Driven two-mode Jaynes–Cummings model: bounds on ⟨a†a⟩

A doublet (σz = ±1, σ₊ = σ₋† = |↑⟩⟨↓|) couples to untruncated oscillators a and b. In units of a's quantum,
H = a†a + 0.5b†b + 0.1σz + 0.1(abσ₊ + a†b†σ₋) + 1.5(σ₊ + σ₋).
Enclose ⟨a†a⟩ in the lowest of the states that H connects to |0,0,↓⟩ (no quanta in a, none in b).

Bounds are rounded outwards (lower ones down, upper ones up), and pivots are rounded down. Widths come from the printed numbers.

abσ₊ annihilates |0,0,↓⟩, and σ₊ and a†b†σ₋ alternately generate |0,0,↓⟩, |0,0,↑⟩, |1,1,↓⟩, |1,1,↑⟩, |2,2,↓⟩, …. In this chain d(n) = ⟨n|H|n⟩ and β(n) = ⟨n−1|H|n⟩², counting sites from 0.
|j,j,↓⟩: d(2j) = j + 0.5j − 0.1 = 1.5j − 0.1, β(2j) = 0.01j².
|j,j,↑⟩: d(2j+1) = j + 0.5j + 0.1 = 1.5j + 0.1, β(2j+1) = 2.25.
Thus d = −0.1, 0.1, 1.4, 1.6, 2.9, 3.1, 4.4, 4.6, … and β = 0, 2.25, 0.01, 2.25, 0.04, 2.25, 0.09, 2.25, ….

The lowest state is a trial state for H + εa†a, whose lowest level therefore obeys E(ε) ≤ E(0) + ε⟨a†a⟩. So E(0) is needed from above, and E(±ε) from below. The state ψ = (50, −47, 2, −1) has Σψ² = 4714 and Σdψ² = −250 + 220.9 + 5.6 + 1.6 = −21.9, and the links subtract 2(2350√2.25 + 94√0.01 + 2√2.25) ≥ 7074.8, so ⟨H⟩ ≤ (−21.9 − 7074.8)/4714 ≤ −1.5054. Its own value of a†a, (4 + 1)/4714 ≈ 0.00106, is no bound.

For ε = 0.05, d(2j) = 1.55j − 0.1 and d(2j+1) = 1.55j + 0.1. For any weight q > 0, a link can lower the energy by at most qψ(n)² + (β/q)ψ(n−1)², by a completed square. So H ≥ diag R, with R(n) = d(n) − q(n) − β(n+1)/q(n+1) and q(0) = 0. The weights q(2j) = 1.25j and q(2j+1) = 3 give
R(2j) = 1.55j − 0.1 − 1.25j − 0.75 = 0.3j − 0.85,
R(2j+1) = 1.55j + 0.1 − 3 − 0.008(j+1) = 1.542j − 2.908.
Beyond site 3, R(n) ≥ R(4) = −0.25 ≥ x = −1.5055, so there the pivots of H − x, eliminated inwards by p(n) = d(n) − x − β(n+1)/p(n+1), are at least q(n). From q(4) = 2.5, rounding down:
p(3): 3.1555 − 0.04/2.5 → 3.1395
p(2): 2.9555 − 2.25/3.1395 → 2.2388
p(1): 1.6055 − 0.01/2.2388 → 1.601
p(0): 1.4055 − 2.25/1.601 → 0.0001
All are positive, so E(0.05) ≥ −1.5055.

For ε = −0.05, d(2j) = 1.45j − 0.1 and d(2j+1) = 1.45j + 0.1. The same q gives R(2j) = 0.2j − 0.85 and R(2j+1) = 1.442j − 2.908. Beyond site 3, R(n) ≥ R(4) = −0.45 ≥ x = −1.5057, and from q(4) = 2.5:
p(3): 3.0557 − 0.04/2.5 → 3.0397
p(2): 2.8557 − 2.25/3.0397 → 2.1154
p(1): 1.6057 − 0.01/2.1154 → 1.6009
p(0): 1.4057 − 2.25/1.6009 → 0.0002
So E(−0.05) ≥ −1.5057.

Hence ⟨a†a⟩ ≥ (−1.5055 + 1.5054)/0.05 = −0.002 (which is trivial) and ⟨a†a⟩ ≤ (−1.5054 + 1.5057)/0.05 = 0.006. With more digits in the energies, and ⟨a†a⟩ ≈ 0.00122 as the scale:
last site kept | ε | lower | upper | width/⟨a†a⟩
1 | ±0.1 | −0.04 | 0.13 | 139
1 | ±0.01 | −0.38 | 0.38 | 623
1 | ±0.001 | −3.74 | 3.74 | 6131
3 | ±0.1 | 0.00110 | 0.00134 | 0.20
3 | ±0.01 | 0.00084 | 0.00160 | 0.62
3 | ±0.001 | −0.0025 | 0.0050 | 6.1
6 | ±0.1 | 0.00114 | 0.00130 | 0.13
6 | ±0.01 | 0.001208 | 0.001224 | 0.013
6 | ±0.001 | 0.0012152 | 0.0012172 | 0.0016

The curvature −E″(0) ≈ 0.0015 adds about 0.0015|ε| to the width at small ε, while errors in the energies are divided by |ε|. From the row with last site 6 and ε = ±0.001, 0.0012152 ≤ ⟨a†a⟩ ≤ 0.0012172.